13 + 8 unequal charges on the sphere S² with the Gaussian core exp(−3r²)

21 classical particles lie on the unit sphere in ℝ³: 13 of kind A with charge q = 1 and 8 of kind B with charge q = 2. A pair at chord distance r has the energy qq′ times exp(−3r²). Enclose the lowest total energy E₀.

Bounds are rounded outwards (lower ones down, upper ones up). Unless stated otherwise, gaps come from the printed bounds.

With t = x·y = 1 − r²/2, two unit charges have f(t) = exp(6t − 6). The zonal polynomials of S² are P₁ = t, P₂ = (3t² − 1)/2, P₃ = (5t³ − 3t)/2, P₄ = (35t⁴ − 30t² + 3)/8, … By the addition theorem, Σ_ij z_i z_j P_k(t_ij) ≥ 0 for any weights z.

First take z = q. Then any h = Σ c_k P_k ≤ f with c₁, c₂, … ≥ 0 gives E₀ ≥ [841c₀ − 45h(1)]/2, as Σq = 29 and Σq² = 45. That is the Delsarte–Yudin problem for M = 841/45 ≈ 18.689 equal particles. If their low multipoles vanished, a particle's partners would have Σ t^j = M⟨t^j⟩ − 1, with the uniform average ⟨t^j⟩, that is −1, 5.2296, −1, 2.7378, −1, 1.6698, … The best h of degree m touches f at the nodes t of their Gauss or Radau rule, with weights w, and proves 22.5 Σ w f. The table uses the unrounded t and w.
m | t (w) | f(t) | lower bound
1 | −0.057 (17.69) | 0.001766 | 0.7
2 | −1 (4.37), 0.253 (13.31) | 6.144×10⁻⁶, 0.01134 | 3.3
3 | −0.609 (8.66), 0.473 (9.03) | 6.417×10⁻⁵, 0.04230 | 8.60
4 | −1 (1.88), −0.354 (8.76), 0.565 (7.05) | 6.144×10⁻⁶, 0.0002963, 0.07349 | 11.71
5 | −0.805 (4.5), −0.124 (7.47), 0.620 (5.72) | 1.975×10⁻⁵, 0.001178, 0.1022 | 13.35
6 | −1 (0.85), −0.679 (4.82), −0.039 (6.68), 0.634 (5.34) | 6.144×10⁻⁶, 4.220×10⁻⁵, 0.001961, 0.1112 | 13.658

A single h touches f at the same t for all pairs, whatever their charges. Instead give pairs of the kinds a and b their own h_ab = c_ab + Σ G_k[a, b] P_k ≤ f. If the matrices G_k are positive semidefinite, each multipole term T_k = ½ Σ_ij q_i q_j G_k[a_i, a_j] P_k(t_ij) is nonnegative, and E is a constant plus Σ_pairs qq′(f − h_ab) + Σ T_k. A certificate of degree 4, checked in interval arithmetic, is
h_AA = 0.0578 + 0.1618 P₁ + 0.1745 P₂ + 0.1314 P₃ + 0.0609 P₄
h_AB = 0.054 + 0.1407 P₁ + 0.1491 P₂ + 0.1039 P₃ + 0.0415 P₄
h_BB = 0.04903 + 0.1224 P₁ + 0.1274 P₂ + 0.0828 P₃ + 0.0287 P₄
The G_k pass an exact positivity test, with determinants 7.8×10⁻⁶, 4.9×10⁻⁷, 8.5×10⁻⁵, 2.6×10⁻⁵. The constant is qq′c_ab for each pair, less ½q² Σ_k G_k[a, a] for each particle:
E₀ ≥ 78 × 0.0578 + 208 × 0.054 + 112 × 0.04903 − 6.5 × 0.5286 − 16 × 0.3613 = 12.01506.

Semidefinite programs give the best certificates. The middle columns are the dual optimum's nearest shell with at least 0.05 partners, as t (partners), and are uncertified.
degree | A around A | A around B | B around B | lower bound | seconds
1 | −0.024 (12) | −0.054 (13) | −0.083 (7) | 0.7 | 0.06
2 | 0.299 (9.52) | 0.257 (9.28) | 0.215 (5.59) | 3.4 | 0.09
4 | 0.639 (5.9) | 0.565 (3.86) | 0.501 (3.77) | 12.03 | 0.1
6 | 0.756 (3.73) | 0.613 (3.12) | 0.545 (3.19) | 14.177 | 0.2
8 | 0.75 (4.53) | 0.628 (1.43) | 0.559 (4.14) | 14.283 | 0.3
13 | 0.755 (4.35) | 0.625 (1.47) | 0.56 (4.08) | 14.296 | 0.6
22 | 0.755 (4.33) | 0.626 (1.48) | 0.56 (4.07) | 14.2980 | 1.4

The best of 800 numerical descents (point group C1) has its nearest pairs in these ranges (up to four in a row).
pairs | t (partners) | energy of all such pairs
A around A | 0.8 to 0.65 (3.69), 0.44 (0.15), 0.38 to 0.1 (3.38), 0.03 to −0.12 (1.08) | 5.76494
A around B | 0.69 to 0.55 (2.5), 0.16 to −0.08 (3.5), −0.15 (0.13), −0.23 to −0.32 (1.63) | 4.97450
B around B | 0.6 to 0.51 (3.25), 0.06 (0.25), −0.04 (0.25), −0.18 to −0.27 (1.75) | 3.65809
So 14.2980 ≤ E₀ ≤ 14.3976. Relative to the upper bound, the gap is 5.1% with a single h of degree 6, and with matrices 95% at degree 1, 76% at 2, 16% at 4, 1.5% at 6, 0.80% at 8, 0.71% at 13 and 0.69% at 22.

From unrounded values, the last gap comes from f − h on BB pairs (20%), f − h on AB pairs (15%), T₄ (13%), T₅ (11%) and other terms, each no larger (41% in all). In the degree-22 certificate, the top eigenvectors of G₁, G₂, …, times the charges, weight a B 1.75, 1.7, 1.6, 1.42, 1.1, 0.57, −0.2 times as much as an A, against the charge ratio 2.